Bounds on the spin states of a square of two-orbital ions with nine electrons

The cluster has eight orbitals and nine electrons, with model parameters in eV:
- ions A, B, C and D: orbitals a and b at ε = 0; U = 2, J = 0.3
Each atom has Σ εᵢnᵢ + U Σ nᵢ↑nᵢ↓, plus Kanamori's (U − 5J/2)nᵢnⱼ − 2J Sᵢ·Sⱼ + J(c†ᵢ↑c†ᵢ↓cⱼ↓cⱼ↑ + h.c.) for each pair of its orbitals. The hopping −t Σσ (c†ᵢσ cⱼσ + h.c.) has t = 0.4 for A(a)–B(a), B(a)–C(a), C(a)–D(a) and A(a)–D(a); t = 0.1 for A(b)–B(b), B(b)–C(b), C(b)–D(b) and A(b)–D(b).

E(S) is this finite model's lowest energy with total spin S, measured from 7.8 eV, the rounded minimum without hopping. Which spin is lowest, and how much of the Hilbert space does a proof need?

Bounds are rounded outwards (lower ones down, upper ones up, after a tiny safety margin that can shift even round values). Unless stated otherwise, differences and percentages come from the printed numbers.

Write n(s) for an atom with n electrons and spin s. The atomic multiplets used below are
- A, B, C and D: 1(1/2) at 0; 2(1) at 1.1; 2(0) at 1.7 and 2.3; 3(1/2) at 4.5

Sort the states of spin S into classes by the multiplet on each atom, merging classes that differ by a symmetry of the bond pattern. If a state's parts have lengths xₖ, then ⟨H⟩ ≥ Σ fₖxₖ² − 2Σ τₖₗxₖxₗ, where fₖ is class k's atomic energy and τₖₗ, for l < k, is the norm of the hopping between two classes. So this comparison matrix's lowest eigenvalue bounds E(S) from below. H also conserves the parity of the electron count in each of {A(a), B(a), C(a), D(a)} and {A(b), B(b), C(b), D(b)}, so each parity sector can have its own matrix, and E(S) is at least the least of their bounds. Numerically a lowest state lies in (odd, even) for S = 1/2 and 7/2. There the matrix has 53 classes for S = 1/2 and one class for S = 7/2, of which the table lists the main ones. Hopping within a class lowers f by the amount shown.

class | A B C D | f | τ to earlier rows, S = 1/2 | τ to earlier rows, S = 7/2 | x² at the bound, S = 1/2 | true weight
1 | 3(1/2) 2(1) 2(1) 2(1) | 0 | 0.566 within | 0.800 within | 0.172 | 0.764
2 | 3(1/2) 2(1) 2(0) 2(1) | 0.6 | – | no such state | 0.052 | 0.00009
3 | 3(1/2) 2(1) 2(1) 2(0) | 0.6 | 0.461 to 1, 0.490 to 2, 0.250 within | no such state | 0.147 | 0.093
4 | 3(1/2) 2(0) 2(1) 2(0) | 1.2 | 0.583 to 2 | no such state | 0.019 | 0.00006
5 | 3(1/2) 2(1) 2(0) 2(0) | 1.2 | 0.357 to 3, 0.354 to 4, 0.200 within | no such state | 0.051 | 0.012
6 | 3(1/2) 2(1) 2(1) 2(0) | 1.2 | 0.112 to 1, 0.206 to 3, 0.200 within | no such state | 0.033 | 0.006
7 | 3(1/2) 2(0) 2(1) 2(0) | 1.8 | 0.400 to 2, 0.206 to 5 | no such state | 0.017 | 0.00002
8 | 3(1/2) 2(1) 2(0) 2(0) | 4.5 + 1.1 + 1.7 + 2.3 − 7.8 = 1.8 | 0.346 to 3, 0.292 to 4, 0.200 to 7 | no such state | 0.024 | 0.0005
9 | 3(1/2) 2(1) 2(0) 2(0) | 4.5 + 1.1 + 2.3 + 1.7 − 7.8 = 1.8 | 0.357 to 6, 0.250 to 7, 0.200 to 8 | no such state | 0.020 | 0.0002
10 | 3(1/2) 2(1) 3(1/2) 1(1/2) | 2.3 | 0.908 to 1, 0.505 to 2, 0.412 to 3, 0.433 to 5, 0.300 to 6, 0.357 to 8, 0.357 to 9 | no such state | 0.099 | 0.066
11 | 3(1/2) 3(1/2) 2(1) 1(1/2) | 2.3 | 0.652 to 1, 0.412 to 2, 0.292 to 3, 0.354 to 5, 0.292 to 6, 0.292 to 8, 0.292 to 9, 0.490 to 10, 0.400 within | no such state | 0.120 | 0.045
12 | 3(1/2) 2(0) 3(1/2) 1(1/2) | 2.9 | 0.674 to 3, 0.505 to 4, 0.357 to 5, 0.354 to 7, 0.354 to 9, 0.505 to 11 | no such state | 0.039 | 0.0008
13 | 3(1/2) 3(1/2) 2(0) 1(1/2) | 2.9 | 0.505 to 3, 0.412 to 4, 0.292 to 5, 0.292 to 7, 0.292 to 9, 0.505 to 10, 0.357 to 11, 0.354 to 12, 0.250 within | no such state | 0.052 | 0.007
14 | 3(1/2) 3(1/2) 2(0) 1(1/2) | 3.5 | 0.505 to 6, 0.292 to 7, 0.292 to 8, 0.490 to 10, 0.346 to 11, 0.292 to 12, 0.206 to 13, 0.200 within | no such state | 0.023 | 0.0005
the rest | … | … | … | … | 0.132 | 0.005

With their entries unrounded, the whole matrices' lowest eigenvalues are at least −2.3069 and −0.8001. Next, keep all states below a cut in f. Alone they give an upper bound. Keeping their coupling to the rest, whose own block is replaced by floors from its comparison matrix, gives a lower bound. For S = 1/2 the cuts keep 128, 1224, 2136 and 2328 of 2352 states. The last row is a verified diagonalization, and the others took 45 s in all.

method | E(1/2) | E(3/2) | E(5/2) | E(7/2)
classes by charge alone | ≥ −1.5811 | ≥ −1.5471 | ≥ −1.3869 | ≥ −0.8001
classes by multiplet | ≥ −2.4892 | ≥ −2.3633 | ≥ −1.6995 | ≥ −0.8001
classes by multiplet and parity | ≥ −2.3069 | ≥ −2.1644 | ≥ −1.4678 | ≥ −0.8001
cut at 1 eV | [−2.244, −0.633] | [−1.976, −0.696] | [−1.222, −0.749] | [−0.8001, −0.7999]
cut at 3 eV | [−0.9708, −0.9350] | [−0.9498, −0.9414] | [−0.9048, −0.9036] | [−0.8001, −0.7999]
cut at 6 eV | [−0.9539, −0.9522] | [−0.9475, −0.9467] | [−0.9048, −0.9047] | [−0.8001, −0.7999]
cut at 10 eV | [−0.9538, −0.9537] | [−0.9475, −0.9474] | [−0.9048, −0.9047] | [−0.8001, −0.7999]
all states | [−0.95378, −0.95377] | [−0.94748, −0.94747] | [−0.90478, −0.90477] | [−0.80001, −0.79999]

For S = 1/2 the multiplet bound in the sector shown misses the last row's upper end by 1.35313 eV, or 142% of |E(1/2)|, which measures the gain from hopping. Making the true state's couplings between classes all negative accounts for 0.2% of the unrounded slack; that part is interference around loops of classes. Finer classes needn't help: for S = 1/2, 3/2 and 5/2, splitting the charge classes by multiplet lowers the bound. The ground state is a doublet, and the quartet is 6.29 to 6.31 meV higher. Given its upper bound, the rows down to the cut at 3 eV already exclude the other spins shown.

With every hopping scaled, the bound by multiplet and parity and a numerical eigenvector give these brackets.

factor | E(1/2) | E(3/2) | E(5/2) | E(7/2) | width/|E(1/2)|
0.25 | [−0.209, −0.162] | [−0.225, −0.179] | [−0.227, −0.191] | [−0.20001, −0.19999] | 29%
0.5 | [−0.637, −0.369] | [−0.645, −0.400] | [−0.557, −0.404] | [−0.40001, −0.39999] | 73%
1.5 | [−4.392, −1.674] | [−4.032, −1.616] | [−2.546, −1.518] | [−1.20001, −1.19999] | 162%
2 | [−6.587, −2.475] | [−5.996, −2.392] | [−3.689, −2.281] | [−1.60001, −1.59999] | 166%